Raising a lower bound a few operators at a time: 7 electrons in 6 orbitals of CH₃S···CH₃···H with C1 2.50 Å from S and 1.30 Å from H10

The reacting complex CH₃S···CH₃···H, with C1 2.50 Å from S and 1.30 Å from H10, in a straight line. Its heavy atoms lie in the xy plane. Bond lengths in Å: C1–H3 1.08. We keep 7 electrons in 6 atom-centred combinations of ROHF/cc-pVDZ orbitals of the doublet, and freeze the other 28. They are 1 = sp(C1→H3), 2 = s(H3), 3 = sp(C1→H10), 4 = s(H10), 5 = pz(S), 6 = p(S).

Let a_p and b_p remove an up and a down electron from orbital p, and E_pq = a_p†a_q + b_p†b_q. Then H = Σ h_pq E_pq + ½ Σ (pq|rs) (E_pq E_rs − δ_qr E_ps) is defined by these rounded integrals, with h_pq = h_qp and (pq|rs) = (qp|rs) = (rs|pq). Any others are set to zero. That can drop small repulsion integrals, apart from their mean field, which we add to h. With that and the rounding, this H is only a model of the active space. Energies are in millihartree.
h11 = −2524, h22 = −2121, h33 = −2401, h44 = −1856, h55 = −1964, h66 = −2003, h12 = −437, h13 = −81, h14 = −68, h15 = −2, h16 = −22, h23 = −49, h24 = −20, h25 = −15, h26 = −8, h34 = −248, h35 = 5, h36 = 69, h46 = −4, h56 = −11
(11|11) = 796, (11|22) = 501, (11|33) = 636, (11|44) = 341, (11|55) = 205, (11|66) = 229, (22|22) = 811, (22|33) = 387, (22|44) = 264, (22|55) = 196, (22|66) = 206, (33|33) = 729, (33|44) = 429, (33|55) = 192, (33|66) = 214, (44|44) = 748, (44|55) = 134, (44|66) = 142, (55|55) = 469, (55|66) = 421, (66|66) = 477
(12|12) = 16, (13|13) = 67, (14|14) = 3, (23|23) = 5, (34|34) = 13, (36|36) = 2, (56|56) = 26
(11|12) = 7, (11|13) = 21, (11|14) = 10, (11|15) = −4, (11|16) = −8, (11|23) = 3, (11|24) = −4, (11|26) = 2, (11|34) = −28, (11|35) = −2, (11|36) = 8, (11|46) = −3, (11|56) = 2, (22|12) = 29, (22|13) = 21, (22|14) = 7, (22|15) = −2, (22|16) = −2, (22|23) = −10, (22|24) = −6, (22|26) = 5, (22|34) = −6, (22|35) = −4, (22|56) = 7, (33|12) = −15, (33|13) = 39, (33|14) = 7, (33|15) = −4, (33|23) = 9, (33|24) = −3, (33|34) = −12, (33|36) = 11, (33|46) = −2, (44|12) = −3, (44|13) = 34, (44|14) = −6, (44|15) = −2, (44|16) = 2, (44|23) = 10, (44|24) = −3, (44|34) = 16, (44|36) = 5, (44|46) = −4, (55|12) = 3, (55|13) = −14, (55|14) = 4, (55|16) = −2, (55|23) = −5, (55|26) = −2, (55|34) = −6, (55|46) = −3, (66|12) = 3, (66|13) = −19, (66|14) = 5, (66|15) = 2, (66|23) = −5, (66|26) = −3, (66|34) = −8, (66|46) = −3
(12|13) = 4, (12|34) = 2, (13|14) = −6, (13|15) = −2, (13|34) = 7, (13|36) = 3

E₀ is the lowest energy of this finite-basis H for 7 electrons with total spin 1/2. ⟨H⟩ is linear in the moments γ_pq = ⟨E_pq⟩ and Γ(pq|rs) = ⟨E_pq E_rs⟩ − δ_qr γ_ps, the spin-free one- and two-electron reduced density matrices (RDMs). As H is real, we can take the state to be real, with γ_pq = γ_qp and Γ(pq|rs) = Γ(rs|pq) = Γ(qp|sr). Minimizing ⟨H⟩ over all values of the moments that meet a chosen set of necessary conditions is a semidefinite program, and gives a lower bound (the variational 2-RDM method, or bootstrap).

Our operators are the excitations E_pq, the triplet excitations M_pq = √6 b_p†a_q, the singlet pairs S_pq = b_q a_p + b_p a_q, the triplet pairs T_pq = √6 a_q a_p, the hole pairs S† and T†, and c_p = √2 a_p and c†. The square roots only clear fractions. Averaging a state over all directions of its spin leaves γ and Γ unchanged, so we always do so, for trial states too. Then γ and Γ determine the averages of our operators' products. Normal ordering gives
⟨E_pq†E_rs⟩ = δ_pr γ_qs + Γ(qp|rs)
⟨S_pq†S_rs⟩ = Γ(pr|qs) + Γ(ps|qr)
⟨T_pq†T_rs⟩ = Γ(pr|qs) − Γ(ps|qr)

The N-representability conditions that we impose are:
- Sum rules, two for the number of electrons and one for the total spin: Σ γ_pp = 7, Σ_r Γ(pq|rr) = 6γ_pq and Σ Γ(pq|qp) = −12.
- Box bounds: 0 ≤ γ_pp ≤ 2, 0 ≤ Γ(pp|qq) ≤ 4, and any other γ is within ±1 and Γ within ±2.
- ⟨A†A⟩ ≥ 0 for each single operator A above.
- The square O†O has ⟨O†O⟩ ≥ 0 for every real combination O of the operators in a chosen basis, so that their moment matrix ⟨A†B⟩ is positive semidefinite. It has a block for each type of operator, and the constant 1 counts as type E. Complete blocks give the P (S, T), Q (S†, T†) and G (E, M) conditions.

This H is small enough to diagonalize, so we do that first. To make a trial state, we take the main kets of the exact lowest state, and optimize and round their amplitudes. This trial state, which we don't normalize, gives an upper bound. In its kets, pq creates the singlet pair a_p†b_q† + a_q†b_p†, pp creates a_p†b_p†, and a lone p creates a_p†.
ψ = 50|12 34 55 6⟩ + 47|11 34 55 6⟩ + 41|12 33 55 6⟩ + 39|11 44 55 6⟩ + 37|11 33 55 6⟩ + 37|12 44 55 6⟩ + 35|22 34 55 6⟩ + 32|22 33 55 6⟩ + 24|22 44 55 6⟩ + 10|11 55 66 4⟩ + 9|12 55 66 4⟩ + 8|11 55 66 3⟩ + 8|12 33 55 4⟩ + 7|11 33 55 4⟩ + 7|12 55 66 3⟩ − 6|11 44 55 3⟩ − 6|12 44 55 3⟩ + 6|22 33 55 4⟩ + 6|22 55 66 4⟩ − 6|34 55 66 1⟩ + 5|22 55 66 3⟩ − 5|33 55 66 1⟩ − 5|33 55 66 2⟩ − 5|34 55 66 2⟩ − 4|22 44 55 3⟩ − 4|44 55 66 1⟩ − 3|11 36 55 4⟩ − 3|12 36 55 4⟩ + 3|13 24 55 6⟩ − 3|44 55 66 2⟩ − 2|14 22 55 6⟩ − 2|22 36 55 4⟩ − 2|33 44 55 6⟩ − |11 34 55 2⟩ − |13 22 55 6⟩ + |36 44 55 1⟩ + |36 44 55 2⟩
Its energy is U ≈ −9953.196, and its correlation energy, counted from the determinant of its most occupied natural orbitals, is 36. The orbitals hold 1.12, 0.87, 1.03, 0.97, 2.00 and 1.01 electrons. By the gap we mean U minus the lower bound, and by a gain or loss a rise or fall of the lower bound. We also solve with complete blocks beforehand, and use that bound and E₀ to judge our progress and decide when to stop.

We start from 36 operators, and add 33 by a quick search that, after each solve, takes the candidate with the highest estimated gain per operator. That gives this basis:
Complete blocks: S†, T†
Block E: E11, E12, E21, E22, E33
Block S: all but S15, S25, S55 and S56
Block T: all but T15, T16, T25 and T56
The bound is then −9990.0.

At each step we look for single operators or small groups that would rule out the current minimizer, and shortlist them, mainly by cheap estimates that use ψ. We try each candidate by solving again, and keep the one that raises the bound most per operator. Those that we show or work through are picked afterwards: the winner, and a sample that favours large gains and violations. Choices are made before rounding, and ties or very near ties are broken arbitrarily. Gains, losses and computed bounds follow from the rounded gaps, so a very small gain or loss shows as zero. Moments, matrix entries, weights and other diagnostics are each rounded from unrounded values, so they can disagree in the last digits, or show as zero when small. Numbers are computed in floating point unless they are called proved. Proved bounds are rounded outwards, and the windows between them come from the printed numbers, as do percentages. By the minimizer we mean the optimal moments, taken near their analytic centre if they aren't unique.

The dual solution is a certificate: it writes ⟨H⟩ as the bound plus nonnegative terms, such as weighted squares. A term's slack is its value in ψ, so the slacks add up to the gap and show where the bound, or ψ, falls short. In a tight certificate, an operator's square can therefore have a large weight only if the operator nearly annihilates ψ. A certificate's split into squares isn't unique, so squares that we quote in different places can come from different splits. If a square averages to −v at the minimizer, forcing it up to zero should raise the bound by about kv²/2, where k is its stiffness. A new operator often gains more than that, since it allows other squares too. One extra solve gives the stiffness of every square: 1/k = gᵀ(∇²Φ)⁻¹g, where g is the gradient of that average with respect to the independent moments, and Φ = −μ Σ log det is the interior-point solver's barrier, summed over the blocks and scalar inequalities, at the central path's point with μ = gap/200.

Step 1. The gap is 36.8. We try 30 candidates, and show 9.
Slack in each block or other part of the certificate, leaving out any that rounds to zero: E 2.9, S 7.4, S† 10.3, T 6.6, T† 9.6.
Terms with most slack, taking at most one from each block: the square of S34† + 0.84 S44† + 0.74 S33† + 0.3 S12† + … with weight 53 has 4.0; the square of T13† + 0.98 T14† + 0.52 T34† − 0.45 T16† + … with weight 17 has 3.8.
(a) The minimizer has Γ(12|52) = 0.16 (0.00 in ψ; coefficient 0 in ⟨H⟩), Γ(12|51) = −0.27 (0.00 in ψ; coefficient 0 in ⟨H⟩), Γ(11|22) = 0.61, Γ(11|25) = 0.04, Γ(11|55) = 2.17, Γ(12|21) = 0.60, Γ(12|22) = 0.400, Γ(15|51) = −1.11 and Γ(22|22) = 0.266. For O = S22 − 0.7 S12 − 0.4 S15,
⟨O†O⟩ = 2Γ(22|22) + 0.49[Γ(11|22) + Γ(12|21)] + 0.16[Γ(11|55) + Γ(15|51)] − 2.8Γ(12|22) − 1.6Γ(12|52) + 0.56[Γ(11|25) + Γ(12|51)] = 0.53 + 0.59 + 0.17 − 1.12 − 0.26 − 0.13 = −0.22, against 0.18 in ψ.
Adding S15 would give the enlarged matrix the lowest eigenvalue −0.19, whose eigenvector's square has stiffness 48, which suggests a gain of 0.9. It gains 1.7.
(b) The minimizer has Γ(16|63) = −0.16 (−0.01 in ψ; coefficient 0 in ⟨H⟩) and Γ(16|64) = 0.15 (0.00 in ψ; coefficient 0 in ⟨H⟩). For A = T16, B = T26, C = T36 and D = T46,
⟨A†A⟩ = Γ(11|66) − Γ(16|61) = 1.77
⟨A†B⟩ = Γ(12|66) − Γ(16|62) = 1.66, ⟨B†B⟩ = Γ(22|66) − Γ(26|62) = 1.70
⟨A†C⟩ = Γ(13|66) − Γ(16|63) = 0.29, ⟨B†C⟩ = Γ(23|66) − Γ(26|63) = −0.13, ⟨C†C⟩ = Γ(33|66) − Γ(36|63) = 1.64
⟨A†D⟩ = Γ(14|66) − Γ(16|64) = −0.26, ⟨B†D⟩ = Γ(24|66) − Γ(26|64) = 0.19, ⟨C†D⟩ = Γ(34|66) − Γ(36|64) = 1.60, ⟨D†D⟩ = Γ(44|66) − Γ(46|64) = 1.80
So O = A − B − C + 0.9D has ⟨O†O⟩ = −1.3, against 0.19 in ψ.
Adding T16 would give eigenvalue −0.48 and stiffness 15, so we expect 1.7. It gains 3.4.
Gains from other candidates: the constant → 3.0; E15 → 0.3; E52 → 0.3; E66 → 0.2; M34 and M44 → 1.2; S15 and S25 → 2.3; T56 → 0.3.
We keep T16, which takes a triplet pair from sp(C1→H3) and p(S). The operator T16 − 1.1 T26 takes an electron from the antibonding combination of sp(C1→H3) and s(H3), φ1 − 1.1φ2 (where φ_p is orbital p), which holds only 0.018 electrons. So its square averages to only 0.060 in ψ, against 1.7 for T16 alone. The new certificate has T16 in the square of T23 − 0.73 T13 − 0.63 T12 + 0.31 T16 − 0.29 T26 + 0.13 T46 + …, with weight 23, and its cross terms with T16 supply 1.9 of the coefficient 10 of Γ(14|66) in ⟨H⟩.

Step 2. The gap is 33.4. We try 30 candidates, and show 10.
The off-diagonal moments that lower the minimizer's energy most, relative to ψ, are γ36 = −0.24 (−0.17 in ψ; coefficient 138 in ⟨H⟩), γ25 = 0.11 (0.00 in ψ; coefficient −30 in ⟨H⟩) and Γ(13|44) = −0.05 (−0.01 in ψ; coefficient 68 in ⟨H⟩).
The minimizer has Γ(12|51) = −0.23 (0.00 in ψ; coefficient 0 in ⟨H⟩). For A = E51, B = E22, C = E21 and D = E66,
⟨A†A⟩ = γ11 + Γ(15|51) = 0
⟨A†B⟩ = Γ(15|22) = −0.086, ⟨B†B⟩ = γ22 + Γ(22|22) = 1.14
⟨A†C⟩ = Γ(12|51) = −0.23, ⟨B†C⟩ = γ12 + Γ(12|22) = 1.33, ⟨C†C⟩ = γ11 + Γ(12|21) = 1.71
⟨A†D⟩ = Γ(15|66) = −0.14, ⟨B†D⟩ = Γ(22|66) = 1.04, ⟨C†D⟩ = Γ(12|66) = 0.99, ⟨D†D⟩ = γ66 + Γ(66|66) = 1.34
So O = A − 0.6B + 0.5C + 0.2D has ⟨O†O⟩ = −0.14, against 0.042 in ψ.
Adding E51 and E66 would give eigenvalue −0.12 and stiffness 110, so we expect 0.8. They gain 1.2, and separately they gain 0.7 and 0.2.
Other candidates:
add | lowest eigenvector of the enlarged matrix | eigenvalue −v | eigenvector's square in ψ | k | kv²/2 | gain
1 | 0.6 E11 − 0.3 E12 + 0.2 E33 − 0.7 + … | −0.010 | 0.010 | 36000 | 1.8 | 2.8
E13 | 0.6 E22 + 0.5 E12 − 0.5 E11 + 0.05 E13 + … | −0.0011 | 0.012 | 110000 | 0.1 | 0.2
E51 | 0.9 E51 + 0.3 E21 + 0.3 E12 − 0.2 E11 + … | −0.078 | 0.030 | 130 | 0.4 | 0.7
M33, M34 | 0.9 M34 − 0.5 M33 | −0.12 | 0.054 | 170 | 1.2 | 1.6
M33, M43 | 0.8 M43 + 0.6 M33 | −0.11 | 0.051 | 200 | 1.2 | 1.5
S15 | 0.6 S22 − 0.4 S12 − 0.3 S15 + 0.3 S24 + … | −0.14 | 0.12 | 54 | 0.5 | 1.2
S15, S25 | 0.5 S15 − 0.5 S25 − 0.3 S24 − 0.3 S13 + … | −0.32 | 0.017 | 13 | 0.7 | 1.6
T15 | 0.5 T24 − 0.4 T14 − 0.4 T12 + 0.2 T15 + … | −0.12 | 0.15 | 37 | 0.3 | 1.2
T56 | 0.5 T23 − 0.4 T24 − 0.4 T35 + 0.2 T56 + … | −0.033 | 0.079 | 120 | 0.1 | 0.3
We keep the constant.

Step 3. The gap is 30.6. We try 30 candidates.
As a check, we then solve for each operator not yet in block E, with these gains: E13 → 0.0; E14 → 0.0; E15 → 0.2; E16 → 0.2; E23 → 0.0; E24 → 0.0; E25 → 0.4; E26 → 0.0; E31 → 0.0; E32 → 0.0; E34 → 3.7; E35 → 0.1; E36 → 0.0; E41 → 0.0; E42 → 0.0; E43 → 3.8; E44 → 1.4; E45 → 0.2; E46 → 0.1; E51 → 0.7; E52 → 0.6; E53 → 0.0; E54 → 0.0; E55 → 0.7; E56 → 0.1; E61 → 0.2; E62 → 0.1; E63 → 0.1; E64 → 0.3; E65 → 0.3; E66 → 0.1.
And for each not yet in block S: S15 → 0.9; S25 → 0.2; S55 → 0.0; S56 → 0.5.
And for each not yet in block T: T15 → 0.6; T25 → 0.3; T56 → 0.2.
The best of these is also the best of our candidates. We keep E43, which moves an electron from sp(C1→H10) to s(H10).

Step 4. The gap is 26.75. We try 31 candidates, and show 10.
Slack by part: E 3.8, S 5.8, S† 7.1, T 4.4, T† 5.7.
The minimizer has Γ(16|54) = 0.09 (0.00 in ψ; coefficient 0 in ⟨H⟩) and Γ(26|54) = −0.08 (0.00 in ψ; coefficient 0 in ⟨H⟩). For A = T25, B = T36, C = T15 and D = T46,
⟨A†A⟩ = Γ(22|55) − Γ(25|52) = 2.50
⟨A†B⟩ = Γ(23|56) − Γ(26|53) = −0.14, ⟨B†B⟩ = Γ(33|66) − Γ(36|63) = 1.43
⟨A†C⟩ = Γ(12|55) − Γ(15|52) = 2.80, ⟨B†C⟩ = Γ(13|56) − Γ(16|53) = 0.16, ⟨C†C⟩ = Γ(11|55) − Γ(15|51) = 3.31
⟨A†D⟩ = Γ(24|56) − Γ(26|54) = 0.17, ⟨B†D⟩ = Γ(34|66) − Γ(36|64) = 1.51, ⟨C†D⟩ = Γ(14|56) − Γ(16|54) = −0.18, ⟨D†D⟩ = Γ(44|66) − Γ(46|64) = 1.69
So O = A + B − 0.9C − 0.9D has ⟨O†O⟩ = −0.94, against 0.20 in ψ.
Adding T15 and T25 would give eigenvalue −0.33 and stiffness 0.45, so we expect 0.02. They gain 0.56, and separately they gain 0.53 and 0.24.
Other candidates:
add | eigenvector | −v | in ψ | k | kv²/2 | gain
E34 | 0.5 E11 + 0.4 E33 − 0.3 E34 − 0.5 + … | −0.013 | 0.0066 | 9600 | 0.81 | 4.17
E45 | 0.6 E22 − 0.5 E11 + 0.5 E12 + 0.1 E45 + … | −0.017 | 0.021 | 460 | 0.07 | 0.20
E46 | 0.5 E11 − 0.5 E22 − 0.5 E12 + 0.09 E46 + … | −0.0036 | 0.0083 | 6000 | 0.04 | 0.20
E55 | 0.6 E11 − 0.5 E55 + 0.4 E21 − 0.3 E22 + … | −0.031 | 0.0089 | 340 | 0.16 | 0.47
E65 | 0.6 E22 − 0.5 E11 + 0.5 E12 + 0.2 E65 + … | −0.046 | 0.049 | 170 | 0.18 | 0.42
S15 | 0.7 S22 − 0.5 S12 + 0.3 S13 − 0.2 S15 + … | −0.067 | 0.068 | 110 | 0.25 | 0.73
S15, S25 | 0.5 S25 − 0.5 S15 − 0.4 S12 + 0.3 S24 + … | −0.22 | 0.015 | 19 | 0.46 | 1.03
S25 | 0.5 S24 − 0.4 S22 − 0.4 S14 + 0.2 S25 + … | −0.020 | 0.032 | 170 | 0.03 | 0.13
T15 | 0.5 T24 − 0.4 T23 − 0.4 T14 + 0.1 T15 + … | −0.074 | 0.10 | 21 | 0.06 | 0.53
We keep E34, which moves an electron from s(H10) to sp(C1→H10). The operator E34 − E33 takes an electron from the antibonding combination of s(H10) and sp(C1→H10), φ4 − φ3, which holds only 0.05 electrons. So its square averages to only 0.10 in ψ, against 1.6 for E34 alone. The new certificate has E34 in the square of E11 + 0.85 E33 − 0.28 E34 − 2.17 + …, with weight 152.

Step 5. The gap is 22.58. We try 30 candidates, and show 12.
Terms with most slack: the square of T23† + 0.65 T36† − 0.52 T34† − 0.51 T26† + … with weight 13 has 2.0; the square of T14 − 0.61 T34 − 0.49 T23 − 0.42 T24 + … with weight 28 has 2.0; the square of S34† + 0.95 S44† + 0.65 S12† + 0.53 S33† + … with weight 37 has 1.9.
(a) The minimizer has Γ(14|56) = 0.25 (0.00 in ψ; coefficient 0 in ⟨H⟩) and Γ(16|54) = −0.25 (0.00 in ψ; coefficient 0 in ⟨H⟩). For A = T25, B = T15 and C = T46,
⟨A†A⟩ = Γ(22|55) − Γ(25|52) = 2.48
⟨A†B⟩ = Γ(12|55) − Γ(15|52) = 2.76, ⟨B†B⟩ = Γ(11|55) − Γ(15|51) = 3.30
⟨A†C⟩ = Γ(24|56) − Γ(26|54) = −0.32, ⟨B†C⟩ = Γ(14|56) − Γ(16|54) = 0.50, ⟨C†C⟩ = Γ(44|66) − Γ(46|64) = 1.78
So O = A − 0.9B + 0.4C has ⟨O†O⟩ = −0.15, against 0.34 in ψ.
Adding T15 and T25 would give eigenvalue −0.69 and stiffness 0.34, so we expect 0.08. They gain 0.58, and separately they gain 0.54 and 0.15.
(b) The minimizer has Γ(33|44) = 0.71 (0.63 in ψ). For A = E44, B = E33, C = E34 and D = E43,
⟨A†A⟩ = γ44 + Γ(44|44) = 1.264
⟨A†B⟩ = Γ(33|44) = 0.712, ⟨B†B⟩ = γ33 + Γ(33|33) = 1.424
⟨A†C⟩ = Γ(34|44) = 0.442, ⟨B†C⟩ = γ34 + Γ(33|34) = 1.426, ⟨C†C⟩ = γ44 + Γ(34|43) = 1.59
⟨A†D⟩ = γ34 + Γ(34|44) = 1.376, ⟨B†D⟩ = Γ(33|34) = 0.491, ⟨C†D⟩ = Γ(34|34) = 0.316, ⟨D†D⟩ = γ33 + Γ(34|43) = 1.66
So O = A − 0.9B + 0.7C − 0.7D has ⟨O†O⟩ = −0.067, against 0.015 in ψ.
Adding E44 would give eigenvalue −0.028 and stiffness 2900, so we expect 1.1. It gains 2.10.
Gains from other candidates: E36 → 0.42; E51 → 0.47; E63 → 1.83; E65 → 0.30; E66 → 1.33; M12, M33 and M34 → 0.84; S15 → 0.73; S25 → 0.16; T15 → 0.54; T56 → 0.15.
We keep E44, which counts the electrons in s(H10). The operator E44 − E43 takes an electron from the antibonding combination of s(H10) and sp(C1→H10), φ4 − φ3, which holds only 0.05 electrons. So its square averages to only 0.12 in ψ, against 1.3 for E44 alone. The new certificate has E44 in the square of E44 − 0.89 E33 + 0.72 E34 − 0.67 E43 + …, with weight 60, and its cross terms with E44 supply −81 of the coefficient −496 of γ34 in ⟨H⟩.

Step 6. The gap is 20.48. We try 30 candidates, and show 7.
Off the diagonal, the energy is lowered most by γ36 = −0.26 (−0.17 in ψ; coefficient 138 in ⟨H⟩), Γ(13|31) = −0.67 (−0.59 in ψ; coefficient 67 in ⟨H⟩), γ25 = 0.08 (0.00 in ψ; coefficient −30 in ⟨H⟩) and Γ(13|44) = −0.037 (−0.007 in ψ; coefficient 68 in ⟨H⟩).
add | eigenvector | −v | in ψ | k | kv²/2 | gain
E55 | 0.5 E55 − 0.5 E11 − 0.4 E33 − 0.3 E21 + … | −0.070 | 0.011 | 430 | 1.1 | 1.41
E56 | 0.7 E22 + 0.4 E56 − 0.4 E21 + 0.3 E12 + … | −0.015 | 0.010 | 290 | 0.03 | 0.11
E65 | 0.6 E22 − 0.5 E11 + 0.5 E12 + 0.2 E65 + … | −0.026 | 0.031 | 270 | 0.09 | 0.21
E66 | 0.5 E66 − 0.5 E22 − 0.4 E44 + 0.3 E33 + … | −0.064 | 0.016 | 430 | 0.88 | 1.41
S15, S25 | 0.5 S25 − 0.5 S15 + 0.4 S24 + 0.3 S13 + … | −0.33 | 0.014 | 14 | 0.76 | 1.13
T15 | 0.5 T14 − 0.4 T24 + 0.4 T12 − 0.2 T15 + … | −0.080 | 0.093 | 48 | 0.15 | 0.73
T56 | 0.4 T23 − 0.4 T26 + 0.4 T16 + 0.1 T56 + … | −0.028 | 0.065 | 170 | 0.07 | 0.25
We keep E55, which counts the electrons in pz(S). The new certificate has E55 in the square of E33 + 0.83 E11 − 0.09 E55 − 0.86 + …, with weight 82.

Step 7. The gap is 19.07. We try 29 candidates, and show 9.
Slack by part: E 1.8, S 4.3, S† 4.9, T 3.5, T† 4.6.
add | eigenvector | −v | in ψ | k | kv²/2 | gain
E45 | 0.6 E22 − 0.5 E11 + 0.5 E12 + 0.1 E45 + … | −0.012 | 0.016 | 620 | 0.04 | 0.14
E52, E63, E66 | 0.7 E52 − 0.5 E66 + 0.3 E22 + 0.3 E11 + … | −0.10 | 0.014 | 110 | 0.55 | 1.47
E62 | 0.6 E44 − 0.5 E33 − 0.4 E43 + 0.2 E62 + … | −0.014 | 0.016 | 2200 | 0.22 | 0.59
E63 | 0.6 E22 + 0.4 E12 − 0.09 E63 − 0.5 + … | −0.0042 | 0.0045 | 12000 | 0.11 | 0.81
E65 | 0.6 E22 − 0.5 E11 + 0.4 E12 + 0.2 E65 + … | −0.032 | 0.036 | 310 | 0.16 | 0.34
S15 | 0.7 S22 − 0.5 S12 + 0.3 S13 − 0.2 S15 + … | −0.055 | 0.060 | 120 | 0.18 | 0.45
S15, S25 | 0.5 S25 − 0.5 S15 − 0.3 S12 + 0.3 S13 + … | −0.22 | 0.015 | 14 | 0.34 | 0.74
T15 | 0.5 T36 − 0.4 T46 − 0.4 T24 − 0.2 T15 + … | −0.10 | 0.14 | 13 | 0.07 | 0.60
T15, T25 | 0.5 T25 + 0.5 T36 − 0.5 T15 − 0.5 T46 + … | −0.57 | 0.054 | 0.47 | 0.08 | 0.72
We keep E63, which moves an electron from sp(C1→H10) to p(S).

Step 8. The gap is 18.26. We try 30 candidates, and show 9.
add | eigenvector | −v | in ψ | k | kv²/2 | gain
E36 | 0.5 E11 + 0.5 E33 + 0.07 E36 − 0.4 + … | −0.0023 | 0.0032 | 25000 | 0.07 | 1.26
E61 | 0.6 E44 − 0.5 E33 + 0.4 E34 + 0.1 E61 + … | −0.0086 | 0.0093 | 3700 | 0.14 | 0.68
E64 | 0.6 E64 + 0.4 E11 − 0.4 E63 − 0.4 + … | −0.010 | 0.027 | 1300 | 0.07 | 1.25
E65 | 0.6 E22 − 0.4 E21 − 0.4 E11 + 0.2 E65 + … | −0.031 | 0.035 | 360 | 0.17 | 0.37
M11, M12, M34 | 0.8 M12 − 0.5 M11 + 0.2 M34 | −0.046 | 0.038 | 670 | 0.71 | 0.96
S15, S25 | 0.5 S25 − 0.5 S15 − 0.4 S12 + 0.3 S22 + … | −0.19 | 0.013 | 23 | 0.42 | 0.78
T15 | 0.5 T12 − 0.4 T24 + 0.4 T36 − 0.1 T15 + … | −0.053 | 0.086 | 34 | 0.05 | 0.54
T15, T25 | 0.5 T25 + 0.5 T36 − 0.5 T15 − 0.4 T46 + … | −0.37 | 0.054 | 0.47 | 0.03 | 0.65
T56 | 0.4 T36 − 0.3 T26 + 0.3 T23 + 0.1 T56 + … | −0.030 | 0.077 | 110 | 0.05 | 0.18
We keep E36, which moves an electron from p(S) to sp(C1→H10).

Step 9. The gap is 17.00. We try 29 candidates, and show 6.
add | eigenvector | −v | in ψ | k | kv²/2 | gain
E56 | 0.6 E56 + 0.6 E22 − 0.3 E21 − 0.3 E44 + … | −0.048 | 0.017 | 160 | 0.18 | 0.25
E62 | 0.5 E44 − 0.5 E33 + 0.4 E34 + 0.2 E62 + … | −0.0075 | 0.0084 | 4400 | 0.12 | 1.33
E64 | 0.7 E64 + 0.5 E11 − 0.4 E63 − 0.3 E12 + … | −0.017 | 0.028 | 500 | 0.07 | 0.84
S15, S25 | 0.5 S25 − 0.5 S15 − 0.4 S12 + 0.3 S22 + … | −0.16 | 0.013 | 27 | 0.35 | 0.70
S56 | 0.6 S45 − 0.6 S35 + 0.4 S26 − 0.2 S56 + … | −0.027 | 0.032 | 540 | 0.20 | 0.30
T25 | 0.5 T12 + 0.4 T23 − 0.4 T13 − 0.1 T25 + … | −0.029 | 0.045 | 160 | 0.07 | 0.24
We keep E62, which moves an electron from s(H3) to p(S).

Step 10. The gap is 15.67. We try 30 candidates, and show 7.
Gains from some candidates: E45 → 0.23; E51 → 0.49; E52 → 0.51; E56 → 0.36; M11, M12 and M34 → 1.32; S15 and S25 → 0.75; T15 → 0.33.
A larger group can help where its members can't. So when progress is slow, we may also add many of a block's operators at once, and repeatedly drop those that the certificate needs least. Of the groups along the way that are small enough for one step (never over 14) and keep over 15% of the gain that the pruning starts with, we take the one that gains most per operator. Blocks that are hardly violated or lack fewer than four operators are left out. A dash means that the operators added gain too little to be worth pruning, or that pruning left no such group.
block | lowest eigenvalue if complete | missing operators | gain from all | group left by pruning | its gain | per operator
E | −0.20 | 24 | 6.48 | E51, E52, E53, E54, E61, E64 | 3.35 | 0.56
M | −0.37 | 36 | 6.72 | M21, M33, M34, M43, M44, M66 | 2.98 | 0.50
S | −0.18 | 4 | 0.87 | – | – | –
We keep E51, E52, E53, E54, E61 and E64.

Step 11. The gap is 12.32. We try 29 candidates.
Terms with most slack: the square of S13† + 0.6 S23† − 0.56 S46† + 0.4 S14† + … with weight 28 has 1.6; the square of S13 − 0.89 S44 − 0.83 S23 + 0.72 S34 + … with weight 21 has 1.4.
Off the diagonal, the energy is lowered most by γ36 = −0.21 (−0.17 in ψ; coefficient 138 in ⟨H⟩), Γ(13|31) = −0.66 (−0.59 in ψ; coefficient 67 in ⟨H⟩) and Γ(13|44) = −0.039 (−0.007 in ψ; coefficient 68 in ⟨H⟩).
As a check, we then solve for each operator not yet in block E, with these gains: E13 → 0.28; E14 → 0.13; E15 → 0.02; E16 → 0.04; E23 → 0.16; E24 → 0.16; E25 → 0.04; E26 → 0.09; E31 → 0.49; E32 → 0.12; E35 → 0.03; E41 → 0.28; E42 → 0.26; E45 → 0.08; E46 → 0.13; E56 → 0.38; E65 → 0.35; E66 → 0.00.
And for each not yet in block S: S15 → 0.17; S25 → 0.14; S55 → 0.00; S56 → 0.04.
And for each not yet in block T: T15 → 0.03; T25 → 0.03; T56 → 0.00.
The best of these is also the best of our candidates. We keep E31, which moves an electron from sp(C1→H3) to sp(C1→H10).

Step 12. The gap is 11.83. We try 33 candidates, and show 5.
Gains from some candidates: E56 → 0.31; E65 → 0.28; M11, M12 and M34 → 0.51; S15 and S25 → 0.19; T15 and T25 → 0.07.
We again try pruning whole blocks.
block | lowest eigenvalue if complete | missing operators | gain from all | group left by pruning | its gain | per operator
E | −0.047 | 17 | 2.64 | E13, E14, E23, E24, E32 | 1.75 | 0.35
M | −0.13 | 36 | 4.02 | M21, M33, M34, M43, M44, M66 | 1.81 | 0.30
S | −0.067 | 4 | 0.20 | – | – | –
We keep E13, E14, E23, E24 and E32.

With 21 operators added, the bound is −9963.28 and the gap is 10.08. We stop here to keep the program small.

To judge what completing one block would gain, we can add up kv²/2 over the negative eigenvectors that it would have at the last minimizer:
block | lowest eigenvalue | Σ kv²/2 | gain
E | −0.034 | 0.27 | 0.89
M | −0.10 | 1.6 | 3.65
S | −0.017 | 0.03 | 0.10
T | −0.0019 | 0.01 | 0.08
Completing every block, which gives all of P, Q and G, would leave a gap of 4.39. Adding the T1 and T2 conditions as well, ⟨O†O + OO†⟩ ≥ 0 for every cubic O, would leave 1.623.

To see which of the first 11 choices still matter, we take each out of the final basis in turn:
operators | gain when added | loss if removed now
T16 | 3.4 | 0.01
1 | 2.8 | 3.34
E43 | 3.8 | 5.45
E34 | 4.17 | 6.88
E44 | 2.10 | 2.91
E55 | 1.41 | 0.19
E63 | 0.81 | 2.87
E36 | 1.26 | 1.68
E62 | 1.33 | 0.66
E51, E52, E53, E54, E61, E64 | 3.35 | 3.53
E31 | 0.49 | 0.63

The sum-of-squares certificate for the conditions that we chose, rounded to rational numbers and verified in exact arithmetic, proves E₀ ≥ −9963.28. These are some of its main squares:
weight | operator | slack
274 | E44 + 0.38 E11 + 0.31 E34 − 2.08 + … | 0.5
235 | E33 + 0.76 E11 − 0.39 E34 − 2.15 + … | 0.6
171 | E22 + 0.72 E12 − 0.61 E11 − 0.59 E21 + … | 0.4
71 | S12† + 0.65 S22† + 0.57 S11† + 0.28 S25† + … | 0.3
54 | S34† + 0.8 S44† + 0.5 S33† + 0.15 S13† + … | 0.2
50 | S12 − 0.77 S22 − 0.5 S11 − 0.08 S33 + … | 0.2
The operator E33 − E34 takes an electron from the antibonding combination of sp(C1→H10) and s(H10), φ3 − φ4, which holds only 0.05 electrons. So its square averages to only 0.10 in ψ, against 1.4 for E33 alone.

With the trial state, we have proved −9963.28 ≤ E₀ ≤ −9953.19, a window of 10.09, or 28% of ψ's correlation energy. Our earlier diagonalization gave E₀ ≈ −9954.66, so the lower bound is off by 8.62 and the upper by 1.47.